Spin conditions in density-matrix bounds: HOP, (6e, 6o)

The model geometry, chosen for the triplet, is Cs, with these bond lengths in Å: P–O 1.65; O–H 0.97. Angle: H–O–P 114°. H is the Coulomb Hamiltonian of 6 electrons in the 6 natural orbitals of a CASSCF/cc-pVDZ solution, averaged equally over ³A″ and ¹A′, with 9 inner orbitals (7 a′, 2 a″) kept full. This finite model is defined by its integrals in double precision, and its lower bounds say nothing about the continuum.

Orbitals (Cs labels; main atomic weights):
1 (a′): σ(P–O); O 2p 65%, P 3p 19%
2 (a′): σ(P–O, O–H); O 2p 66%, H 1s 22%
3 (a′): P 3p
4 (a″): P 3pπ
5 (a′): σ*(O–H); H 1s 41%, O 2p 14%, O 2s 12%, non-valence 21%
6 (a′): σ*(P–O, O–H); P 3p 37%, O 2p 25%, non-valence 14%

The determinant Φ with occupations |221100⟩ and unpaired spins up lies at −416.1566 hartree. E is H's lowest triplet eigenvalue, in millihartree (mEh) from there, and −E will be called the correlation energy. How much does each way of imposing the spin tighten the lower bound, and can the bounds order the triplet and the singlet of this H?

Energy bounds are rounded outwards (lower ones down, upper ones up). The gaps and percentages that follow come from the printed numbers.

⟨H⟩ is linear in the one- and two-electron density matrices (the moments), so its minimum under conditions that every state obeys is a lower bound, here certified in interval arithmetic. The minimizing moments are called the optimum. With annihilators a, occupations n = a†a and their total N, ⟨B†B⟩ ≥ 0 for any linear combination B of monomials aa (D), a†a† (Q) or a†a (G). For aaa (T1) or a†aa (T2), the three-electron terms cancel in ⟨B†B + BB†⟩ ≥ 0. T2′ is ⟨B†B + CC†⟩ ≥ 0, where C is of type a†aa and B adds single annihilators to it.

Full CI (99 ³A″ functions) gives a state Ψ with the leading weights |221100⟩ 0.978, |111111⟩ 0.0052, |021120⟩ 0.0036, |201102⟩ 0.0035, |111102⟩ 0.0016, |201120⟩ 0.0015 and occupations 1.978, 1.978, 1.000, 1.000, 0.022, 0.021. Ψ proves E ≤ −51.952 and is numerically exact, so a lower bound's gap to that is its own slack. The lowest singlet (¹A′, led by |222000⟩ 0.771, |220200⟩ 0.207) is at most −12.044, the lowest quintet (⁵A″, led by |211101⟩ 0.426, |121101⟩ 0.304) is at most 701.9 and the lowest septet (⁷A″, led by |111111⟩ 1.00) is at most 1506.6.

With only ⟨X(N − 6)⟩ = 0, for X = 1 or a†a, every spin is admitted. ⟨X(S_z − 1)⟩ = 0 admits every S ≥ 1. ⟨S²⟩ = 2 on spin-averaged moments admits mixtures, such as 2/3 singlet and 1/3 quintet (2/3×0 + 1/3×6 = 2). Those trial states give 2/3×(−12.044) + 1/3×701.9 ≈ 225.9, which is above E, so this mixture does no harm. One can also fix ⟨S²⟩ together with any S_z of the triplet. In the top component, S_z = 1, which is Ψ's and has 4 ↑ and 2 ↓ electrons, ⟨S₋S₊⟩ = 2 − 1×2 = 0, so ⟨XS₊⟩ = 0 as well.

Lower bounds on E, with gaps over the correlation energy (– was not run):
imposed | moments | DQG | DQG+T1 | DQG+T1+T2′ | seconds | ⟨S²⟩ at DQG
no spin | 237 | −55.72 (7.3%) | −52.889 (1.8%) | −52.095 (0.28%) | 0.2/0.3/1.6 | 2.01
S², averaged | 237 | −55.71 (7.2%) | −52.683 (1.4%) | −52.094 (0.27%) | 0.2/0.3/1.5 | 2.00
S_z = 1 alone | 578 | −53.352 (2.7%) | −52.292 (0.65%) | – | 0.7/1.3 | 2.00
S², S_z = 0 | 578 | −55.36 (6.6%) | −52.619 (1.3%) | – | 0.7/1.2 | 2.00
S², S_z = 1, S₊ | 578 | −53.324 (2.6%) | −52.291 (0.65%) | −52.024 (0.14%) | 0.9/1.3/6.9 | 2.00

The top component closes 63% of the averaged DQG gap.

Even in the top component, the DQG optimum violates T1, for example on orbitals 2 [σ(P–O, O–H)], 5 [σ*(O–H)] and 6 [σ*(P–O, O–H)]. Take B₁ = a₆↓a₆↑a₂↑ and B₂ = a₆↑a₅↓a₂↑ (braces are anticommutators).
rounded mean of | Ψ | DQG
{B₁†, B₁} = n₂↑n₆↑n₆↓ + (1−n₂↑)(1−n₆↑)(1−n₆↓) = 1 − n₂↑ − n₆↑ − n₆↓ + n₂↑n₆↑ + n₂↑n₆↓ + n₆↑n₆↓ | 0.00399 | 0.00326
{B₂†, B₂} = n₂↑n₅↓n₆↑ + (1−n₂↑)(1−n₅↓)(1−n₆↑) | 0.00176 | 0.00163
{B₁†, B₂} = −[n₂↑n₆↑ − (1−n₂↑)(1−n₆↑)]a†₆↓a₅↓ = (1 − n₂↑ − n₆↑)a†₆↓a₅↓ | −0.00246 | −0.00281
In the last column the cross term's size exceeds the Cauchy–Schwarz limit √(0.00326×0.00163) = 0.00231. For B = B₁ + B₂, ⟨B†B + BB†⟩ = 0.00326 + 0.00163 − 2×0.00281 = −0.00073, against 0.00083 in Ψ. Alone, this 2×2 block gives E ≥ −53.317, closing 0.5% of the gap.

There too, the DQG optimum violates T2, for example on orbitals 1 [σ(P–O)], 2 [σ(P–O, O–H)] and 6 [σ*(P–O, O–H)]. Take B₁ = a†₁↓a₆↑a₁↑ and B₂ = a†₁↓a₆↑a₂↑.
rounded mean of | Ψ | DQG
{B₁†, B₁} = n₁↑(1−n₁↓)n₆↑ + (1−n₁↑)n₁↓(1−n₆↑) = n₁↓ − n₁↑n₁↓ + n₁↑n₆↑ − n₁↓n₆↑ | 0.0049 | 0.0043
{B₂†, B₂} = (1−n₁↓)n₂↑n₆↑ + n₁↓(1−n₂↑)(1−n₆↑) | 0.0041 | 0.0032
{B₁†, B₂} = [(1−n₁↓)n₆↑ − n₁↓(1−n₆↑)]a†₁↑a₂↑ = −(n₁↓ − n₆↑)a†₁↑a₂↑ | 0.0041 | 0.0043
In the last column the cross term's size exceeds the Cauchy–Schwarz limit √(0.0043×0.0032) = 0.0037. For B = B₁ − B₂, ⟨B†B + BB†⟩ = 0.0043 + 0.0032 − 2×0.0043 = −0.0011, against 0.0008 in Ψ. Alone, this 2×2 block gives E ≥ −53.300, closing 1.7% of the gap.

With averaged moments, the DQG optimum violates T1, for example on orbitals 4 [P 3pπ] and 6 [σ*(P–O, O–H)]. For B = a₆↑a₄↓a₄↑, {B†, B} = n₄↑n₄↓n₆↑ + (1−n₄↑)(1−n₄↓)(1−n₆↑) = 1 − n₄↑ − n₄↓ − n₆↑ + n₄↑n₄↓ + n₄↑n₆↑ + n₄↓n₆↑ has the rounded mean 0.0000 in the averaged Ψ, but −0.0015 in that optimum.

The singlet is bounded with averaged moments and ⟨S²⟩ = 0. With the top component's bounds and the two trial energies, that encloses its height above the triplet.
conditions | singlet ≥ | at least | at most
DQG | −14.53 | −14.53 − (−51.952) = 37.422 | −12.044 − (−53.324) = 41.280
DQG+T1 | −12.731 | −12.731 − (−51.952) = 39.221 | −12.044 − (−52.291) = 40.247
DQG+T1+T2′ | −12.172 | −12.172 − (−51.952) = 39.780 | −12.044 − (−52.024) = 39.980
DQG proves that the triplet is the lower of the two in these orbitals, and the last rung pins the splitting to a width of 0.200, or 0.50% of the trial energies' difference.